Order of two Bloch levels at M in a hexagonal lattice with space group P6₃

A particle in the infinite continuum has H = −∇² + V, with

V = −0.5 C₁ − 0.4 C₂ + 0.2 C₃
C₁ = [sin x − sin y − sin(x − y)] cos z
C₂ = [cos x + cos y + cos(x − y)] sin 2z
C₃ = [sin(2x − y) − sin(x − 2y) − sin(x + y)] sin z

The coordinates are the phases bᵢ·r of the cell's reciprocal basis, so ∇² = ∂x² + ∂x∂y + ∂y² + 0.5∂z², with energies in units of ħ²b₁²/2m. Reciprocal vectors G = (h, j, l) have integer entries, and |G|² = h² + hj + j² + 0.5l².

At Bloch vector k = (1/2, 0, 0), sector A is even under (x, y, z) → (−x, −y, z + π). Sector B is odd under (−x, −y, z + π). Bound their lowest levels, E_A and E_B, and Δ = E_B − E_A.

Bounds are rounded outwards (lower ones down, upper ones up), and each term in a sum's upper bound is rounded up. Percentages, and bounds on Δ for this V, come from the printed numbers.

Term by term V ≥ −(0.5×3 + 0.4×3 + 0.2×3) = −3.3, and subdividing the cell proves V ≥ v = −1.65.

Sector A has symmetrized waves of kinetic energy 0.25, 0.75, 0.75, …, of which 16 are needed.

function | kinetic energy t | mean square
f₁ = cos(x/2) | 0.25 | 1/2
f₂ = sin(x/2) cos z | 0.75 | 1/4
f₃ = sin(3x/2 − y) sin z | 2.25 | 1/4
f₄ = sin(3x/2 − y) cos z | 2.25 | 1/4
f₅ = sin(x/2 + y) sin z | 2.25 | 1/4
f₆ = sin(x/2 + y) cos z | 2.25 | 1/4
f₇ = cos(x/2) sin 2z | 2.25 | 1/4
f₈ = sin(3x/2) cos z | 2.75 | 1/4
f₉ = cos(x/2 − y) sin 2z | 2.75 | 1/4
f₁₀ = cos(3x/2 − y) sin 2z | 3.75 | 1/4
f₁₁ = sin(3x/2 − 2y) sin z | 3.75 | 1/4
f₁₂ = cos(x/2 + y) sin 2z | 3.75 | 1/4
f₁₃ = sin(x/2 − 2y) sin z | 3.75 | 1/4
f₁₄ = cos(3x/2) sin 2z | 4.25 | 1/4
f₁₅ = sin(5x/2 − y) sin z | 5.25 | 1/4
f₁₆ = sin(3x/2 + y) sin z | 5.25 | 1/4

C₁f₁ = (1/2) f₂ − (1/2) f₄ − (1/2) f₆ + (1/2) f₈
C₂f₁ = (1/2) f₇ + f₉ + (1/2) f₁₀ + (1/2) f₁₂ + (1/2) f₁₄
C₃f₁ = (1/2) f₃ − (1/2) f₅ − (1/2) f₁₁ − (1/2) f₁₃ + (1/2) f₁₅ − (1/2) f₁₆
Vf₁ = −0.25 f₂ + 0.1 f₃ + 0.25 f₄ − 0.1 f₅ + 0.25 f₆ − 0.2 f₇ − 0.25 f₈ − 0.4 f₉ − 0.2 f₁₀ − 0.1 f₁₁ − 0.2 f₁₂ − 0.1 f₁₃ − 0.2 f₁₄ + 0.1 f₁₅ − 0.1 f₁₆

So f₁ has energy θ = 0.25, and squared couplings (after normalization) w₂ = 0.25²/2 = 0.03125, w₃ = 0.1²/2 = 0.005, w₄ = 0.25²/2 = 0.03125, w₅ = 0.1²/2 = 0.005, w₆ = 0.25²/2 = 0.03125, w₇ = 0.2²/2 = 0.02, w₈ = 0.25²/2 = 0.03125, w₉ = 0.4²/2 = 0.08, w₁₀ = 0.2²/2 = 0.02, w₁₁ = 0.1²/2 = 0.005, w₁₂ = 0.2²/2 = 0.02, w₁₃ = 0.1²/2 = 0.005, w₁₄ = 0.2²/2 = 0.02, w₁₅ = 0.1²/2 = 0.005 and w₁₆ = 0.1²/2 = 0.005. Orthogonal to f₁, H ≥ t + v ≥ 0.75 − 1.65 = −0.9. By the Schur complement, any E below −0.9 with Σ w/(t + v − E) ≤ θ − E is a lower bound. At E = −0.94 the sum is 0.03125/0.04 + 0.0925/1.54 + 0.11125/2.04 + 0.05/3.04 + 0.02/3.54 + 0.01/4.54 ≤ 0.782 + 0.061 + 0.055 + 0.017 + 0.006 + 0.003 = 0.924, and θ − E = 1.19, so E_A ≥ −0.94. Temple's inequality gives nothing from f₁, since −0.9, the bound on the sector's second level, doesn't exceed θ. V averages 0 in f₂, so f₁ + u f₂ has energy (0.25 − 0.25 u + 0.375 u²)/(1 + 0.5 u²), and u = 0.45 gives E_A ≤ 0.20.

Sector B starts at t = 0.25, 0.75, 0.75, …, of which 16 are needed.

function | t | mean square
g₁ = sin(x/2) | 0.25 | 1/2
g₂ = cos(x/2) cos z | 0.75 | 1/4
g₃ = cos(x/2 − y) cos z | 1.25 | 1/4
g₄ = cos(3x/2 − y) cos z | 2.25 | 1/4
g₅ = cos(3x/2 − y) sin z | 2.25 | 1/4
g₆ = cos(x/2 + y) cos z | 2.25 | 1/4
g₇ = cos(x/2 + y) sin z | 2.25 | 1/4
g₈ = sin(x/2) sin 2z | 2.25 | 1/4
g₉ = cos(3x/2) cos z | 2.75 | 1/4
g₁₀ = sin(3x/2 − y) sin 2z | 3.75 | 1/4
g₁₁ = cos(3x/2 − 2y) sin z | 3.75 | 1/4
g₁₂ = sin(x/2 + y) sin 2z | 3.75 | 1/4
g₁₃ = cos(x/2 − 2y) sin z | 3.75 | 1/4
g₁₄ = sin(3x/2) sin 2z | 4.25 | 1/4
g₁₅ = cos(5x/2 − y) sin z | 5.25 | 1/4
g₁₆ = cos(3x/2 + y) sin z | 5.25 | 1/4

C₁g₁ = (1/2) g₂ − g₃ + (1/2) g₄ + (1/2) g₆ − (1/2) g₉
C₂g₁ = −(1/2) g₈ + (1/2) g₁₀ + (1/2) g₁₂ + (1/2) g₁₄
C₃g₁ = (1/2) g₅ − (1/2) g₇ + (1/2) g₁₁ − (1/2) g₁₃ − (1/2) g₁₅ + (1/2) g₁₆
Vg₁ = −0.25 g₂ + 0.5 g₃ − 0.25 g₄ + 0.1 g₅ − 0.25 g₆ − 0.1 g₇ + 0.2 g₈ + 0.25 g₉ − 0.2 g₁₀ + 0.1 g₁₁ − 0.2 g₁₂ − 0.1 g₁₃ − 0.2 g₁₄ − 0.1 g₁₅ + 0.1 g₁₆

Here θ = 0.25, and w₂ = 0.25²/2 = 0.03125, w₃ = 0.5²/2 = 0.125, w₄ = 0.25²/2 = 0.03125, w₅ = 0.1²/2 = 0.005, w₆ = 0.25²/2 = 0.03125, w₇ = 0.1²/2 = 0.005, w₈ = 0.2²/2 = 0.02, w₉ = 0.25²/2 = 0.03125, w₁₀ = 0.2²/2 = 0.02, w₁₁ = 0.1²/2 = 0.005, w₁₂ = 0.2²/2 = 0.02, w₁₃ = 0.1²/2 = 0.005, w₁₄ = 0.2²/2 = 0.02, w₁₅ = 0.1²/2 = 0.005 and w₁₆ = 0.1²/2 = 0.005. E must stay below 0.75 − 1.65 = −0.9. At E = −0.94 the sum is 0.03125/0.04 + 0.125/0.54 + 0.0925/1.54 + 0.03125/2.04 + 0.05/3.04 + 0.02/3.54 + 0.01/4.54 ≤ 0.782 + 0.232 + 0.061 + 0.016 + 0.017 + 0.006 + 0.003 = 1.117, and θ − E = 1.19, so E_B ≥ −0.94. Temple fails, as −0.9 ≤ θ. V averages 0 in g₃, so g₁ + u g₃ has energy (0.25 + 0.5 u + 0.625 u²)/(1 + 0.5 u²), and u = −0.45 gives E_B ≤ 0.14.

So far −1.14 ≤ Δ ≤ 1.08, which leaves the order open. Now let P project on a sector's n functions of least kinetic energy, listed above or not. Ritz's upper bound ignores the rest. Schur's lower bound keeps the couplings to them, but lowers V to −1.65 among them. Aronszajn's lowers W = V + 1.65 ≥ 0 to WP(PWP)⁻¹PW, and also bounds the second level, which Temple's inequality needs.

sector | n | Ritz (upper) | Schur | Aronszajn | Temple | (upper − best lower)/splitting | time
A | 1 | 0.25 | −0.94 | −0.91 | no bound | 2377% | 5 ms
A | 4 | 0.17 | −0.41 | −0.41 | no bound | 1188% | 5 ms
A | 15 | 0.11 | −0.04 | −0.02 | −1.07 | 266% | 7 ms
A | 35 | 0.0410 | 0.0338 | 0.0341 | −0.0715 | 14% | 12 ms
A | 77 | 0.03606 | 0.03554 | 0.03555 | 0.02192 | 1.0% | 28 ms
A | 170 | 0.0356361 | 0.0356275 | 0.0356277 | 0.0352350 | 0.017% | 90 ms
A | 228 | 0.0356297 | 0.0356283 | 0.0356283 | 0.0355553 | 0.0029% | 0.2 s
B | 1 | 0.25 | −0.94 | −0.91 | no bound | 2377% | 5 ms
B | 4 | 0.20 | −0.61 | −0.52 | no bound | 1475% | 5 ms
B | 15 | 0.033 | −0.050 | −0.041 | −0.296 | 152% | 7 ms
B | 35 | −0.0064 | −0.0157 | −0.0152 | −0.0780 | 18% | 13 ms
B | 77 | −0.01283 | −0.01324 | −0.01323 | −0.01879 | 0.82% | 27 ms
B | 170 | −0.0131674 | −0.0131753 | −0.0131752 | −0.0133624 | 0.016% | 0.1 s
B | 228 | −0.01317364 | −0.01317454 | −0.01317453 | −0.01320149 | 0.0018% | 0.2 s

Hence −0.04880423 ≤ Δ ≤ −0.04880194, and B is lower. Among all the levels at this k (uncertified), E_A is band 2 and E_B is band 1.

First-order perturbation theory gives Δ = 0, missing the splitting. Second order gives 0.25 − 0.03125/0.5 − 0.0925/2 − 0.11125/2.5 − 0.05/3.5 − 0.02/4 − 0.01/5 ≈ 0.0755 for A, which is provably too high, by about 82% of |Δ|. For B it gives 0.25 − 0.03125/0.5 − 0.125/1 − 0.0925/2 − 0.03125/2.5 − 0.05/3.5 − 0.02/4 − 0.01/5 ≈ −0.0175, which is provably too low, by about 8.9% of |Δ|.

By Hellmann–Feynman, ⟨C⟩ is a level's slope in that term's amplitude. Every term has mean 0 in f₁ and g₁. The means in the converged states are uncertified, and the last column is proved.

term | mean in state A | in state B | Δ without the term
C₁ | 0.77 | 0.85 | [0.0345, 0.0346]
C₂ | 0.25 | 0.18 | [−0.0607, −0.0606]
C₃ | −0.06 | −0.06 | [−0.0488, −0.0487]

Removing C₁ reverses the order.